The saturation field of the extended Hubbard model of poly(2,5-pentalenylene)

An infinite chain of C8H4 units is modelled by one π orbital on each of the sites A, B, C, D, E, F, G, L (carbon). Each cell's bonds, with the far end's cell offset in brackets, are of four types:
  α: A–B, A–C, F–L, G–L, with t = 2.4
  β: B–D, C–E, D–F, E–G, with t = 2.4
  γ: D–E, with t = 2.2
  δ: L–A(1), with t = 2.2
Coordination numbers are 3 for A, D, E and L, and 2 for B, C, F and G.

  H = Σ_bonds [−t T_ij + V q_i q_j] + Σ_sites (U/2) q_i²,

with T_ij = Σ_σ (c†_iσ c_jσ + h.c.) and q_i = n_i − 1. Here V = 1.5 and U = 6. Energies are in eV. There is n = 1 electron per site. A field adds −ω times the total Sᶻ. What is the least ω = ω_c at which the state with all spins up is a ground state?

Bounds are rounded outwards (lower ones down, upper ones up), and Lanczos's values of Δ up. Percentages come from the printed bounds.

A lower bound on ω_c. The polarized state cannot hop, and is an eigenstate of H with energy 0 per site. If one flipped spin changes H by Δ, a dilute gas of them wins for ω < −Δ. Apply 2 S⁻_A − S⁻_B − S⁻_C + S⁻_D + S⁻_E − S⁻_F − S⁻_G + 2 S⁻_L, summed over the cells R with phase exp(ikR) at k = π. Lanczos's recursion from this state has the diagonal elements 0, 4.5, ≈5.9584, ≈5.9889, ≈5.6519 and squared couplings 9424/175, ≈33.868, ≈32.361, ≈42.226. Numbers marked ≈ are rounded from exact fractions, which the later steps use. Two vectors give Δ = 2.25 − √(5.0625 + 9424/175) ≤ −5.4255, and further ones −6.5013, −6.7728 and −6.8941.
A larger basis has every configuration, up to translation, that H reaches in a few steps from a flip within one site. With 142 of them, the lowest Δ is about −6.691 at k = 0, −6.718 at π/6, −6.777 at π/3, −6.838 at π/2, −6.886 at 2π/3, −6.917 at 5π/6 and −6.927 at π. At k = π the proved bounds are:
steps | configurations | ω_c is at least
1 | 28 | 5.4451
2 | 60 | 6.6121
3 | 88 | 6.8421
4 | 114 | 6.9083
6 | 168 | 6.9332
9 | 242 | 6.9357
12 | 320 | 6.9358
The flip can also fall apart. A hole at k = π changes H by at most −2.2801, and a distant down electron at k = 0 by at most −3.0244, so ω_c ≥ 5.3045, which is no better.

An upper bound. Spread the terms of one cell of H − ωSᶻ − μ Σ q_i over equivalent places in a cluster operator h, or in several (I, II, …). The whole is then a positive sum of symmetric copies of these, so if all spins up is lowest in each, it is an exact ground state. The table has the least ω for which this was proved, with each type of term's total shared equally and with the shares optimized. In equal sharing, each of several clusters counts once for every symmetric copy that it has per cell. The equivalent sites are A ~ L, B ~ C ~ F ~ G and D ~ E. Sites are named by position, so B1 is site B of cell 1.
row | sites | bonds | equal weights | optimized | excess over 6.9358 | seconds
(a) | A0 B0; B0 D0; D0 E0; L0 A1 | 1α; 1β; 1γ; 1δ | 12.472 | 10.931 | 58% | 0.3
(b) | A0 B0 D0; B0 D0 E0; F0 L0 A1 | 1α 1β; 1β 1γ; 1α 1δ | 12.167 | 9.474 | 37% | 0.5
(c) | A0 B0 D0 E0; F0 G0 L0 A1 | 1α 1β 1γ; 2α 1δ | 13.996 | 8.830 | 27% | 0.6
(d) | D0 E0 F0 L0 A1 | 1α 1β 1γ 1δ | 11.379 | 8.515 | 23% | 0.3
(e) | D0 E0 F0 G0 L0 A1 | 2α 2β 1γ 1δ | 9.304 | 7.567 | 9.1% | 1
(f) | B0 D0 E0 F0 G0 L0 A1 | 2α 3β 1γ 1δ | 11.010 | 7.415 | 6.9% | 6

Row (a), with sites numbered from 1 as listed, has bonds α 12 in I, β 12 in II, γ 12 in III and δ 12 in IV. At ω = 10.94 and μ = 0, take
  h on I = −9.6 T_12 + 2.3 q_1² + 6 q_2² + 6 q_1 q_2 − 15.003 Sᶻ_1 − 21.88 Sᶻ_2.
  h on II = −9.6 T_12 + 6 q_1² + 2.3 q_2² + 6 q_1 q_2 − 21.88 Sᶻ_1 − 15.003 Sᶻ_2.
  h on III = −2.2 T_12 + 3.7(q_1² + q_2²)/2 + 1.5 q_1 q_2 − 6.877(Sᶻ_1 + Sᶻ_2)/2.
  h on IV = −2.2 T_12 + 3.7(q_1² + q_2²)/2 + 1.5 q_1 q_2 − 6.877(Sᶻ_1 + Sᶻ_2)/2.
All spins up has −18.4415, −18.4415, −3.4385 and −3.4385. With Sᶻ lower by ½, 1, 3/2, … the lowest levels exceed that by about 3.13, 0.01, 22.21, 36.88 on I; 3.13, 0.01, 22.21, 36.88 on II; 1.37, 0.003, 4.81, 6.88 on III; 1.37, 0.003, 4.81, 6.88 on IV. So ω_c ≤ 10.94. The table's 10.931 has a separate certificate, not shown, with less rounded coefficients.

Row (d) has bonds α 34, β 13, γ 12, δ 45. At ω = 8.52 and μ = 0, take
  h = −9.6 T_34 − 9.6 T_13 − 2.2 T_12 − 2.2 T_45 + 5.996 q_4² + 0.004 q_5² + 12 q_3² + 5.996 q_1² + 0.004 q_2² + 6 q_3 q_4 + 6 q_1 q_3 + 1.5 q_1 q_2 + 1.5 q_4 q_5 − 14.332 Sᶻ_4 − 2.708 Sᶻ_5 − 34.08 Sᶻ_3 − 14.332 Sᶻ_1 − 2.708 Sᶻ_2.
All spins up has −34.08. The levels exceed that by about 0.57, 0.008, 0.77, 1.43, 4.15, 6.18, 15.56, 20.02, 51.21, 68.16. So ω_c ≤ 8.52. The table's 8.515 has a separate certificate.

Row (e) has bonds α 35 45, β 13 24, γ 12, δ 56. At ω = 7.57 and μ = 0.039, take
  h = −9.6(T_35 + T_45)/2 − 9.6(T_13 + T_24)/2 − 2.2 T_12 − 2.2 T_56 + 6.378 q_5² − 0.378 q_6² + 12(q_3² + q_4²)/2 + 6(q_1² + q_2²)/2 + 6(q_3 q_5 + q_4 q_5)/2 + 6(q_1 q_3 + q_2 q_4)/2 + 1.5 q_1 q_2 + 1.5 q_5 q_6 + 0.349 q_5 − 0.427 q_6 − 0.156(q_3 + q_4)/2 − 0.078(q_1 + q_2)/2 − 12.074 Sᶻ_5 − 3.066 Sᶻ_6 − 30.28(Sᶻ_3 + Sᶻ_4)/2 − 15.14(Sᶻ_1 + Sᶻ_2)/2.
All spins up has −30.28. The levels exceed that by about 0.05, 0.004, 0.75, 1.08, 3.16, 5.26, 10.79, 15.30, 27.41, 35.97, 50.79, 60.56. So ω_c ≤ 7.57. The table's 7.567 has a separate certificate.

Row (f) is best, and equal weights reach only 9.304. Result: 6.9358 ≤ ω_c ≤ 7.415 eV. So no larger complex can lie more than 0.4792 per flip below the best of the trial states. The upper bound comes from row (f), by a separate certificate that is not shown.